Delsarte–Yudin bounds for 19 pure states on ℂP⁴ with the Yukawa repulsion exp(−1.5r)/r

N = 19 pure states of a system with 5 levels act as classical particles. Unit vectors x and y have the distance r = √(1 − |⟨x,y⟩|²). The energy E sums exp(−1.5r)/r over all 171 pairs, and E₀ is its minimum.

Bounds are rounded outwards (lower ones down, upper ones up). Gaps come from the printed bounds.

Write exp(−1.5r)/r as f(t), with t = |⟨x,y⟩|². The zonal polynomials of ℂP⁴ are P₁ = (5t − 1)/4, P₂ = (21t² − 12t + 1)/10, P₃ = (84t³ − 84t² + 21t − 1)/20, P₄ = (330t⁴ − 480t³ + 216t² − 32t + 1)/35, … By the addition theorem, each structure factor S_k = 1 + (2/19) Σ_pairs P_k(t) is a sum of squares. For h = Σ c_k P_k,
E = 180.5 c₀ − 9.5 h(1) + Σ_pairs (f − h) + 9.5 Σ_(k≥1) c_k S_k,
so E₀ ≥ 180.5 c₀ − 9.5 h(1) if h ≤ f and c₁, c₂, … ≥ 0.

Where should h touch f? The uniform moments are ⟨t^j⟩ = 1/5, 1/15, … If S₁ to S_m vanished, a particle's 18 partners would have Σ t^j = 19⟨t^j⟩ − 1 = 14/5, 4/15, … up to j = m. Rule m, the Gauss or Radau quadrature for these sums, puts w partners at each root t of a polynomial. As f's derivatives are nonnegative, its Hermite interpolant there is an h ≤ f. Each has c_k ≥ 0, and proves E₀ ≥ 9.5 Σ w f. The last column is the rule's own 1 + Σ w P_(m+1)(t), which no real configuration can make negative. All entries are calculated from the unrounded t and w.
m | polynomial | t (w) | f(t) | lower bound | S_(m+1)
1 | 45t − 7 | 0.156 (18) | 0.2742 | 46.8896 | 0.35
At m = 2 the rule needs w = −11 at t = 0. Rule 1 has S₃ = 1.5, S₄ = 0.81, S₅ = 1.0, S₆ = 1.1, S₇ = 0.94, and nothing negative up to k = 12, so by duality those degrees add nothing.

The tangent at t = 0.15 is, to 6 decimals,
h = 0.272076 + 0.381376(t − 0.15)
= 0.21487 + 0.381376t
= 0.291145 + 0.305101 P₁.
Here f − h = (t − 0.15)² f⁽²⁾(ξ)/2 ≥ 0, h(1) = 0.596246 and E₀ ≥ 46.887.

The best of 1000 numerical descents has, numerically, 19 inequivalent sites, with t from 0.109 to 0.195. Its verified energy gives 46.8896 ≤ E₀ ≤ 46.9114. Random positions average 53.381, so the correlation energy (the amount that the upper bound saves) is 6.470. Relative to the correlation energy, the gap is 0.34% at degree 1.

Of the remaining gap of 0.0218, Σ (f − h) supplies 88.4% (all shares are uncertified, and from unrounded values). Here the trial's pairs are assigned to the relaxed optimum's nearest shell in t:
r | partners, relaxed | partners, trial | share of gap
0.919 | 18.0 | 18 | 88.4%
The S_k supply 11.6%. Forbidding P_k at degree 1 adds the last column to the relative gap. A 0 means zero within the solvers' tolerance.
k | c_k | relaxed S_k | trial S_k | share of gap | loss
1 | 0.309 | 0 | 0.00086 | 11.6% | 135%

No slack term can exceed the gap, so a ground state has every r ≥ 0.8 (by interval bounds on the last f − h; the trial's least is 0.897) and S₁ ≤ 0.0218/(9.5c₁) ≤ 0.0075.